The one-dimensional soft-Coulomb model of H₃⁺

Two electrons on a continuous line repel by w(r) = 1/√(r² + 1), in atomic units. Fixed nuclei of charges 1, 1 and 1 at x = −2.5, 0 and 2.5 attract each with v(x) = −1/√((x + 2.5)² + 1) − 1/√(x² + 1) − 1/√((x − 2.5)² + 1). E is the lowest singlet, and E′ the second singlet. Nuclear repulsion is not included.

Bounds, including those on v and orbital energies, are rounded outwards (lower ones down, upper ones up). Gaps come from the printed numbers.

Cutting the line at ±11 with Neumann conditions can only lower E, and v ≥ −0.282 outside. With one or two electrons out there, their repulsion dropped and the rest bounded as below, the energy is at least −1.522 − 0.282 = −1.804 or −2 × 0.282 = −0.564. So a lower bound for |x| < 11 holds on the whole line, up to −1.804.

At the nuclei, v(0) = −1/√7.25 − 1 − 1/√7.25 = −1.743 and v(2.5) = −1/√26 − 1/√7.25 − 1 = −1.568. Inside the cuts, orbitals 1 to 4 have energies of at least −1.522, −1.266, −0.999, −0.667. Dropping w gives E ≥ −2 × 1.522 = −3.044.

A preliminary trial state gives E ≤ −2.53. Bazley's inequality w ≥ P[P(w + c)⁻¹P]⁻¹P − c holds for any projection P and shift c > 0. If P keeps the orbital products with energy under the cutoff −2.53 + c, all others stay at or above −2.53, and a finite matrix gives the bound. For the orbitals (1,1) alone, ⟨w⟩ ≈ 0.618 would become 1/1.353 − 0.2 ≈ 0.539 at c = 0.2. The cutoff −2.33 keeps (1,1), (1,2), (1,3) and (2,2), where 1/(w + 0.2) ≈ [[1.353, 0, −0.296, −0.292], [0, 1.346, 0, 0], [−0.296, 0, 1.650, 0.415], [−0.292, 0, 0.415, 1.731]]. From unrounded entries and orbital energies, H becomes [[−2.456, 0, 0.115, 0.105], [0, −2.244, 0, 0], [0.115, 0, −2.058, −0.139], [0.105, 0, −0.139, −2.102]], which gives −2.534. The best trial state's main configurations in the first eight orbitals have these uncertified weights.
orbitals | energy | in that matrix's lowest state | in the best trial state
(1,1) | −2 × 1.522 = −3.044 | 0.8026 | 0.7872
(2,2) | −2 × 1.266 = −2.532 | 0.1014 | 0.1094
(1,3) | −1.522 − 0.999 = −2.521 | 0.0960 | 0.1020
(3,3) | −2 × 0.999 = −1.998 | left out | 0.0006
(2,4) | −1.266 − 0.667 = −1.933 | left out | 0.0005
all others | – | under 0.0005 | 0.0003

Rayleigh–Ritz with walls at ±11 gives upper bounds, and gaps are relative to w's effect, 0.513.
c | cutoff | Neumann states | lower | upper | gap | time
0.2 | −2.33 | 4 | −2.5332 | −2.5297 | 0.68% | 50 ms
0.7 | −1.83 | 10 | −2.53180 | −2.53080 | 0.19% | 50 ms
1.5 | −1.03 | 31 | −2.53147 | −2.53110 | 0.072% | 60 ms
3 | 0.47 | 93 | −2.531378 | −2.531311 | 0.013% | 70 ms
10 | 7.47 | 379 | −2.5313600 | −2.5313585 | 0.00029% | 0.33 s
So −2.5313600 ≤ E ≤ −2.5313585. Removing one electron leaves H₃²⁺ in [−1.52151, −1.52150], costing 1.0098485 to 1.0098600.

The same method encloses the other state.
state | bound without w (inside the cuts) | main orbitals and weight | lower | upper | minus E
second singlet | −2.788 | (1,2), 83% | −2.2598329 | −2.2598304 | [0.2715256, 0.2715296]

Moving the three nuclei gives:
spacings | nuclear repulsion | that plus E | E′ − E
1.5, 1.5 | 2w(1.5) + w(3) = 1.4256 | [−1.63229, −1.63228] | [0.45929, 0.45931]
2, 2 | 2w(2) + w(4) = 1.1370 | [−1.62869, −1.62867] | [0.35072, 0.35074]
2.5, 2.5 | 2w(2.5) + w(5) = 0.93889749 | [−1.5924626, −1.5924610] | [0.2715256, 0.2715296]
3, 3 | 2w(3) + w(6) = 0.7969 | [−1.54784, −1.54783] | [0.20844, 0.20846]
4, 4 | 2w(4) + w(8) = 0.6091 | [−1.46548, −1.46547] | [0.11394, 0.11396]
The total rises at each step outwards.